13 repelling beads joined by 20 springs

Classical beads a to m move in three dimensions. Each of the springs ab, ac, al, bc, bm, cd, de, df, ef, em, fg, gh, gi, hi, hm, ij, jk, jl, kl, km has the energy r²/2, and each of the 78 pairs of beads adds 1/r, r being their distance. Springs can cross. Enclose the lowest energy E₀.

Bounds are rounded outwards (lower ones down, upper ones up), the best c down, and energies in other dimensions up. Gaps come from the printed bounds.

For any w > 0, 1/r ≥ m(w) − wr²/2 with m = (3/2)w^(1/3), and equality at w = 1/r³. Giving each pair a weight w leaves Σ m(w) plus a quadratic form in the positions, with the matrix Ω = L − L(w), where L is the springs' graph Laplacian and L(w) that of the weights. So Ω ⪰ 0 proves E₀ ≥ Σ m(w).

Equal weights. The degrees are 3, 3, 3, 3, 3, 3, 3, 3, 3, 3, 3, 3, 4, and det(λ − L) = λ(λ − 3)(λ − 5)(λ² − 6λ + 7)(λ² − 8λ + 13)(λ³ − 9λ² + 23λ − 13)². Its lowest nonzero root, 0.7857, must cover the eigenvalue 13w of L(w), so w = 0.06043 (rounded down) and E₀ ≥ 45.91.

Paths. There are 20, 30, 24, 4 pairs at graph distances D = 1, 2, 3, 4. Try w = c/D³. By Cauchy–Schwarz a pair's r² is at most D times the sum of r² along a shortest path, so it loads each spring there by c/D², shared equally among such paths. The loads, divided by c, are
bm em hm km: 1 + 5/4 + 6/9 + (2/3)/16 = 2.9583
al cd fg ij: 1 + 4/4 + 4/9 + (4/3)/16 = 2.5278
ac df gi jl: 1 + 2/4 + 4/9 + (4/3)/16 = 2.0278
ab bc de ef gh hi jk kl: 1 + 2/4 + 2/9 + (1/3)/16 = 1.7431
Loads up to 1 keep Ω ⪰ 0, so c ≈ 0.3380. The unrounded c gives m ≈ 1.0449, 0.5225, 0.3483, 0.2612 and E₀ ≥ 45.97. Testing Ω directly allows c = 0.4981, for 52.31.

Free weights. E is convex in the Gram matrix of the beads, so its minimum in 12 dimensions is easy to find, and its unrounded distances give the best w, here rounded down.
pairs | D | r | w | m
ab bc de ef gh hi jk kl | 1 | 1.121 | 0.71 | 1.33817
ac df gi jl | 1 | 1.369 | 0.39 | 1.09592
al cd fg ij | 1 | 1.548 | 0.269 | 0.96830
bm em hm km | 1 | 1.530 | 0.279 | 0.98015
ad aj cf cl dg fi gj il | 2 | 2.695 | 0.051 | 0.55626
ak bd bl ce eg fh hj ik | 2 | 2.132 | 0.103 | 0.70313
am cm dm fm gm im jm lm | 2 | 2.217 | 0.0918 | 0.67666
be bk eh hk | 2 | 2.125 | 0.104 | 0.70540
bh ek | 2 | 3.005 | 0.0368 | 0.49893
ae bf bj ck dh ei gk hl | 3 | 2.943 | 0.0392 | 0.50955
af cj di gl | 3 | 3.483 | 0.0236 | 0.43026
ah bg bi ch dk ej el fk | 3 | 3.457 | 0.0242 | 0.43387
ai cg dl fj | 3 | 3.558 | 0.0222 | 0.42158
ag ci dj fl | 4 | 3.812 | 0.018 | 0.39311
Ω has the diagonal 1.207, 0.723, 1.207, 1.207, 0.723, 1.207, 1.207, 0.723, 1.207, 1.207, 0.723, 1.207, 2.15, and exact elimination finds only the positive pivots 1.21, 0.654, 0.607, 0.534, 0.616, 0.374, 0.282, 0.501, 0.279, 0.01, 0.02, 0.001. So E₀ ≥ 54.717. Weights of 14 digits (0.01 s) give 54.736179, and with the best of 150 descents in 3D,
54.736179 ≤ E₀ ≤ 54.736180.

Relative to the upper bound, the gap is 16% with equal weights, 16% with paths, 4.4% with the best c and under 0.0001% with free weights. The relaxed optimum spans 3 dimensions (numerically), with Σx² = 19.0, 19.0, 2.57 along its principal axes. The best energies found in 1D (78.9229) and in 2D (55.3317) obey the same bound.